Freezing one spin at a time: a lower bound for a C₁₁H₁₁ anion with one square in the Hubbard model

The neutral parent is C₁₁H₁₁, with the SMILES [CH2]C(=C)C=C1C=C(C=C)C1=C. Its 11 carbons, numbered in that order, have one π orbital each, and the 11 bonds are 1–2–3, 4–5–6–7–8–9, 10–11, 2–4, 5–10 and 7–10. The Hamiltonian is H = −t Σ hᵢⱼ + U Σ nᵢ↑nᵢ↓, where hᵢⱼ = Σσ (c†ᵢσ cⱼσ + h.c.) hops along a bond. Here t = 1 and U = 4, so energies are in units of t.

We bound E₀, the lowest energy of this finite lattice model with 12 π electrons, from below using only 11×11 matrices.

Bounds are rounded outwards (lower ones down, upper ones up), unless marked “about”. Gaps and percentages come from the printed numbers.

The Hückel levels are ±2.391, ±1.771, ±1.218, ±0.721, ±0.380 and 0, so 12 free electrons close a shell below a gap of 0.380. Minimizing the one-body part and the interaction separately gives about −8.96. From above, the best determinant found, with Sᶻ = 1, gives −1.812 and a Lanczos vector of spin 1 over 213,444 determinants gives E₀ ≤ −3.057, a correlation energy of 1.245.

Every multiplet has a state with six electrons of each spin. Write H = H↑ + H↓, where H↑ has the up spins' one-body terms and half of the interaction. The down electrons don't move in H↑ (a Falicov–Kimball model), so its minimum is found by freezing them on six atoms, raising those by 2, and filling the lowest six levels. H↓ has the same minimum. There are 462 patterns, in 336 symmetry classes, and all were bounded in interval arithmetic in 0.02 s. These are the lowest eight and the highest two. A bond is cut if just one of its ends holds a frozen electron.

frozen on | equivalent patterns | bonds cut | moving electrons there | energy ≥
{2, 5, 6, 7, 9, 10} | 1 | 7 | 1.62 | −2.1663
{2, 5, 7, 8, 9, 11} | 1 | 9 | 1.68 | −2.1479
{2, 5, 7, 9, 10, 11} | 1 | 8 | 1.66 | −2.1403
{2, 5, 6, 7, 8, 10} | 1 | 6 | 1.61 | −2.1262
{2, 4, 5, 6, 8, 10} | 1 | 7 | 1.66 | −2.0909
{2, 4, 5, 7, 9, 11} | 1 | 9 | 1.69 | −2.0494
{1, 2, 4, 6, 8, 10} | 2 | 9 | 1.66 | −2.0225
{2, 5, 6, 7, 9, 11} | 1 | 9 | 1.72 | −2.0192
{1, 2, 3, 6, 8, 9} | 1 | 4 | 2.04 | −1.0623
{1, 2, 3, 4, 5, 6} | 1 | 2 | 2.09 | −1.0564

With {2, 5, 6, 7, 9, 10} frozen, the filled levels are −1.177, −0.903, −0.508, −0.249, 0 and 0.671, and the next is 2.093. Before rounding, the filled levels add up to the table's first energy, so E₀ ≥ 2×(−2.1663) = −4.3326. That closes 78% of the distance from −8.96 to the upper bound and leaves 102% of the correlation energy.

Nothing yet makes the frozen and the moving electrons share one density, as the two spins do at Sᶻ = 0 in any multiplet. Adding Σ wᵢ(nᵢ↑ − nᵢ↓) to H↑ and subtracting it from H↓ leaves H unchanged, and keeps the halves mirror images. A moving electron now pays wᵢ and a frozen one −wᵢ. The table gives mean densities per spin and atom for the pattern above, each rounded on its own, and tuned values of w, with w₁ = 0.

equivalent atoms | frozen | moving | trial state | w
1, 3 | 0 | 0.91 | 0.52 | 0
2 | 1 | 0.25 | 0.54 | −0.19
4 | 0 | 0.85 | 0.58 | −0.09
5 | 1 | 0.30 | 0.58 | −0.13
6 | 1 | 0.34 | 0.56 | −0.06
7 | 1 | 0.31 | 0.59 | −0.15
8 | 0 | 0.81 | 0.55 | −0.15
9 | 1 | 0.14 | 0.54 | −0.05
10 | 1 | 0.28 | 0.52 | −0.15
11 | 0 | 0.89 | 0.51 | −0.05

lowest patterns now | bonds cut | filled levels' sum ≥ | Σw over the pattern | energy ≥
{1, 2, 3, 5, 8, 11} | 7 | −2.4122 | −0.52 | −1.8922
{2, 5, 7, 8, 9, 11} | 9 | −2.6111 | −0.72 | −1.8911
{2, 5, 6, 7, 9, 11} | 9 | −2.5173 | −0.63 | −1.8873
{1, 2, 3, 5, 7, 9} | 8 | −2.4071 | −0.52 | −1.8871
{1, 2, 4, 6, 9, 10} | 8 | −2.4264 | −0.54 | −1.8864
{1, 2, 4, 6, 8, 10} | 9 | −2.5261 | −0.64 | −1.8861

So E₀ ≥ 2×(−1.8922) = −3.7844, and the gap shrinks by 43%, to 58% of the correlation energy. For other U and electron numbers N the same steps give:

U | N | a lowest pattern at w = 0 | bonds cut | E₀ ≥ | with tuned w | E₀ ≤ (determinant)
−4 | 12 | {1, 3, 4, 6, 8, 10} | 11 | −31.008 | −30.801 | −28.965
0.5 | 12 | {2, 5, 7, 8, 9, 11} | 9 | −11.537 | −11.374 | −11.277
2 | 12 | {2, 5, 7, 8, 9, 11} | 9 | −8.002 | −7.560 | −6.524
8 | 12 | {2, 5, 6, 7, 9, 10} | 7 | 1.304 | 1.993 | 4.228
16 | 12 | {2, 5, 6, 7, 8, 10} | 6 | 10.409 | 11.128 | 13.110
4 | 10 | {1, 3, 4, 8, 11} | 7 | −8.333 | −7.785 | −5.812
4 | 14 | {2, 4, 5, 7, 8, 10, 11} | 5 | 2.094 | 2.965 | 4.813